A sum of squares for eight Majorana fermions with five couplings

The γᵢ are Hermitian, with γᵢγⱼ + γⱼγᵢ = 2δᵢⱼ, and act on 16 states, of both fermion parities. A string is a Hermitian product such as iγ₁γ₂, and squares to 1. Enclose the lowest eigenvalue E₀ of
  (a) H = iγ₃γ₄ + 3γ₁γ₂γ₅γ₇ + 2γ₁γ₃γ₄γ₅ − 3γ₁γ₅γ₆γ₇ − 2γ₄γ₅γ₆γ₈
  (b) H = 3iγ₃γ₄ − 2γ₁γ₂γ₅γ₇ + 3γ₁γ₃γ₄γ₅ + γ₁γ₅γ₆γ₇ + 2γ₄γ₅γ₆γ₈

Bounds are rounded outwards (lower ones down, upper ones up). Unless stated otherwise, percentages come from the rounded numbers as printed.

(a) Giving each term its own lowest eigenvalue, E₀ ≥ −11. The aim is to write the energy as a constant plus squares A†A, whose means cannot be negative. Take
  A₁ = 5 + 3iγ₃γ₄ − 6γ₄γ₅γ₆γ₈ + 3γ₁γ₂γ₄γ₆γ₇γ₈
    A₁†A₁ = 79 + 30iγ₃γ₄ − 60γ₄γ₅γ₆γ₈ + 18iγ₁γ₂γ₃γ₆γ₇γ₈ + 36γ₁γ₂γ₅γ₇
  A₂ = 3 + 6γ₁γ₂γ₅γ₇ + 5γ₂γ₆ − iγ₃γ₅γ₆γ₈
    A₂†A₂ = 71 + 36γ₁γ₂γ₅γ₇ − 60γ₁γ₅γ₆γ₇ − 12iγ₁γ₂γ₃γ₆γ₇γ₈
Let W = 2A₁†A₁ + 3A₂†A₂, and compare it with the energy term by term:
operator | coefficient in W | in 60H
iγ₃γ₄ | 2·30 = 60 | 60
γ₁γ₂γ₅γ₇ | 2·36 + 3·36 = 180 | 180
γ₁γ₃γ₄γ₅ | 0 | 120
γ₁γ₅γ₆γ₇ | 3·(−60) = −180 | −180
γ₄γ₅γ₆γ₈ | 2·(−60) = −120 | −120
iγ₁γ₂γ₃γ₆γ₇γ₈ | 2·18 + 3·(−12) = 0 | 0
1 | 2·79 + 3·71 = 371 | 0
So 60H = W − 371 + 120γ₁γ₃γ₄γ₅. As ⟨W⟩ ≥ 0 and no string's mean exceeds 1 in size, E₀ ≥ (−371 − 120)/60 = −491/60 ≥ −8.1834.

For an upper bound, start from the uniform mixture with γ₁γ₃γ₄γ₅ = −1, γ₁γ₅γ₆γ₇ = γ₄γ₅γ₆γ₈ = 1. With c = cos θ and s = sin θ, U = exp(iθG/2) has U†PU = cP + i·sPG if P anticommutes with G. Apply U in turn for
  G = iγ₂γ₆, c₁ = 15/17, s₁ = −8/17
  G = γ₃γ₅γ₆γ₈, c₂ = 24/25, s₂ = −7/25
Only products of the fixed strings have nonzero means in the starting state, so ⟨iγ₃γ₄⟩ = c₁s₂ = −21/85, ⟨γ₁γ₂γ₅γ₇⟩ = s₁c₂ = −192/425, ⟨γ₁γ₃γ₄γ₅⟩ = −1, ⟨γ₁γ₅γ₆γ₇⟩ = c₁ = 15/17, ⟨γ₄γ₅γ₆γ₈⟩ = c₁c₂ = 72/85. This gives ⟨H⟩ = −21/85 + 3·(−192/425) + 2·(−1) − 3·(15/17) − 2·(72/85) = −3376/425 ≤ −7.9435.

Hence −8.1834 ≤ E₀ ≤ −7.9435, a gap of 3.0% of the trial energy's depth below the spectrum's mean (at 0). Numerically (uncertified) E₀ ≈ −8.1398, so the upper bound has 82% of the slack. Of the unrounded lower bound's slack in the ground state, in shares rounded to add up, the squares in turn hold 82%, 18%, and the leftover terms 0%.

(b) Term by term, E₀ ≥ −11. Take
  A₁ = 4 + 10γ₄γ₅γ₆γ₈ − γ₂γ₆ − 9iγ₃γ₅γ₆γ₈
    A₁†A₁ = 198 + 80γ₄γ₅γ₆γ₈ + 20γ₂γ₄γ₅γ₈ + 180iγ₃γ₄
  A₂ = 6 − 6γ₁γ₂γ₅γ₇ + 3γ₁γ₅γ₆γ₇ − 2γ₁γ₂γ₄γ₆γ₇γ₈
    A₂†A₂ = 85 − 72γ₁γ₂γ₅γ₇ + 36γ₁γ₅γ₆γ₇ + 24γ₄γ₅γ₆γ₈ − 12γ₂γ₄γ₅γ₈
Let W = 3A₁†A₁ + 5A₂†A₂:
operator | in W | in 180H
iγ₃γ₄ | 3·180 = 540 | 540
γ₁γ₂γ₅γ₇ | 5·(−72) = −360 | −360
γ₁γ₃γ₄γ₅ | 0 | 540
γ₁γ₅γ₆γ₇ | 5·36 = 180 | 180
γ₄γ₅γ₆γ₈ | 3·80 + 5·24 = 360 | 360
γ₂γ₄γ₅γ₈ | 3·20 + 5·(−12) = 0 | 0
1 | 3·198 + 5·85 = 1019 | 0
So 180H = W − 1019 + 540γ₁γ₃γ₄γ₅. Thus E₀ ≥ (−1019 − 540)/180 = −1559/180 ≥ −8.6612.

For an upper bound, start from the uniform mixture with iγ₃γ₄ = iγ₁γ₅ = iγ₂γ₇ = −1. Apply U in turn for
  G = γ₃γ₅γ₆γ₈, c₁ = 12/13, s₁ = −5/13
  G = iγ₂γ₆, c₂ = 12/13, s₂ = 5/13
Then ⟨iγ₃γ₄⟩ = −c₁ = −12/13, ⟨γ₁γ₂γ₅γ₇⟩ = c₁c₂ = 144/169, ⟨γ₁γ₃γ₄γ₅⟩ = −1, ⟨γ₁γ₅γ₆γ₇⟩ = −c₁s₂ = −60/169, ⟨γ₄γ₅γ₆γ₈⟩ = s₁c₂ = −60/169. This gives ⟨H⟩ = 3·(−12/13) − 2·(144/169) + 3·(−1) − 60/169 + 2·(−60/169) = −111/13 ≤ −8.5384.

Hence −8.6612 ≤ E₀ ≤ −8.5384, a gap of 1.4% of the trial energy's depth below the spectrum's mean (at 0). Numerically E₀ ≈ −8.6569, so the upper bound has 96% of the slack. The squares hold 4%, 96%, and the leftover terms 0%.